Inner projections for two particles on a 3-sphere, with Lorentzian repulsion

Two spin-½ fermions on the surface of a 3-sphere in ℝ⁴ have H = −½(∇₁² + ∇₂²) + V, with V = 10/(0.25 + r²) along the chord r, for unit radius. E is the second level of symmetry ³Pᵉ, whose states are functions of r times x₁y₂ − x₂y₁.

Bounds are rounded outwards (lower ones down, upper ones up). Gaps come from the printed numbers.

Write the state as f(r) times the free state with orbital momenta 1 and 1. On f, H = 3 + K + V, and means ⟨…⟩ have the weight r⁴(4 − r²)^(3/2) on [0, 2]. Here Krᵏ = ¼k(k + 8) rᵏ − k(k + 3) rᵏ⁻², so Kr² = −10 + 5r² and Kr³ = −18r + (33/4)r³. Its levels are 0, 5, 12, 21, … ⟨Krᵏ⟩ = 0 and ⟨r⟩ = μ = (4096/945)/π ≈ 1.379680 give ⟨r²⟩ = 2, ⟨r³⟩ = (24/11)μ, ⟨r⁴⟩ = 14/3, ⟨r⁵⟩ = (768/143)μ, ⟨r⁶⟩ = 12, ⟨r⁷⟩ = (2048/143)μ and ⟨r⁸⟩ = 33.

Schwarz's inequality gives V ≥ |g⟩⟨g|/⟨g²/V⟩ for any g. Choosing g = (K − ε)f makes this weaker repulsion solvable: it lifts as many of K's levels above ε as the quadratic form G = ⟨fg⟩ + ⟨g²/V⟩ has negative directions. Try f = 1 − (1/2)r², with Kf = 5 − (5/2)r² and 1/V = (0.25 + r²)/10:
⟨f²⟩ = ⟨1 − r² + (1/4)r⁴⟩ = 1 − 2 + 7/6 = 1/6
⟨(0.25 + r²)f²⟩ = ⟨1/4 + (3/4)r² − (15/16)r⁴ + (1/4)r⁶⟩ = 1/4 + 3/2 − 35/8 + 3 = 3/8.
So G = (3/80)(ε − 5)² − (1/6)(ε − 5), negative from 5.000 to 9.444. Hence E − 3 ≥ 9.444.

At ε = 10.941, one of two levels must be lifted:
f = 1 + 6.74r² − 4.56r³
g = −78.341 + 82.08r − 40.04234r² + 12.27096r³
⟨fg⟩ ≈ −35.4148
⟨g²/V⟩ ≈ 35.4090.
G ≈ −0.0058 < 0, so E − 3 ≥ 10.941. Bazley's projection on 2, 3, 4, 8 and 16 of K's eigenfunctions gives 10.732, 10.9504, 10.95506, 10.9557481 and 10.955750334.

Building f from the first n of 1, r², r³, …, with Rayleigh–Ritz in the same, encloses E − 3. Gaps are relative to V's shift of this level, about 5.96.
n | lower | upper | gap | time
3 | 10.941 | 10.966 | 0.42% | 20 ms
4 | 10.955734 | 10.955757 | 0.00039% | 10 ms
6 | 10.95574957 | 10.95575049 | 1.5×10⁻⁵% | 30 ms
8 | 10.955750310 | 10.955750338 | 4.7×10⁻⁷% | 40 ms
So, with Bazley's lower bound, 13.955750334 ≤ E ≤ 13.955750338.